Onsager's bound for 53 line charges in a round harmonic trap

53 classical line charges (or point vortices) move in a plane: 20 of kind A (charge q = 3, stiffness s = 1), 3 of kind B (charge q = 1, stiffness s = 2) and 30 of kind C (charge q = 1, stiffness s = 8). A pair at distance r has the energy −qq′ ln r, and the trap gives each particle qsρ²/2, where ρ is its distance from the centre. A charge 4 of the same sign is fixed at the centre. Enclose the lowest energy E₀.

Bounds are rounded outwards (lower ones down, upper ones up). Percentage gaps come from the printed bounds.

Onsager's idea is to smear each charge over a disc of radius a. By Newton's theorem that can only lower the repulsions, and it adds the self-energy q²(1/8 − ½ ln a). The result is a charged fluid, whose energy is convex in its density, so it can't lie below the fluid's equilibrium.

The fluid. A layer that encloses the charge y balances at ρ² = y/s, and adds (y/2)(1 − ln(y/s)) per unit charge, whose integral is y²(3/8 − ¼ ln(y/s)). Stiffer kinds lie inside, with empty gaps between them.
kind | y | ρ | energy
C | 4 to 34 | 0.707 to 2.062 | 6.568
B | 34 to 37 | 4.123 to 4.301 | −99.933
A | 37 to 97 | 6.083 to 9.849 | −6510.027
The total is −6603.392.

Smearing also raises a particle's trap energy by (1/4)qsa². The two costs are least at a² = q/s, when the disc has the fluid's density, and then total q²(3/8 − ½ ln a). The table uses the unrounded a.
kind | a | cost each | cost in all
A | 1.7321 | 0.90312 | 18.062
B | 0.7071 | 0.54829 | 1.645
C | 0.3536 | 0.89486 | 26.846
Subtracting 46.553 gives E₀ ≥ −6649.95.

The best of 300 numerical descents gives −6649.95 ≤ E₀ ≤ −6643.29. Its particles lie at these ρ:
kind | fluid | crystal | 2a | median distance to the nearest particle of any kind
A | 6.08–9.85 | 4 at 7.25–7.33, 2 at 7.56, 4 at 7.69–7.79, 10 at 8.54–8.71 | 3.46 | 2.74
B | 4.12–4.30 | 3 at 4.21 | 1.41 | 2.51
C | 0.71–2.06 | 12 at 1.03–1.14, 18 at 1.72–1.78 | 0.71 | 0.59

Overlapping discs account for 12.6% of the gap (uncertified, from unrounded values): 20 AA pairs within 3.46, the closest at 2.71 (11.6%) and 36 CC pairs within 0.71, the closest at 0.57 (1.0%). The rest is the smeared crystal's energy above the fluid's. Relative to Σq² = 213, the gap is 3.1%. Other shapes, each at its best size, do no better:
smearing | lower bound | gap
hollow rings | −6660.3 | 8.0%
Gaussian clouds | −6654.1 | 5.1%
discs of one radius, 0.834 | −6702.6 | 28%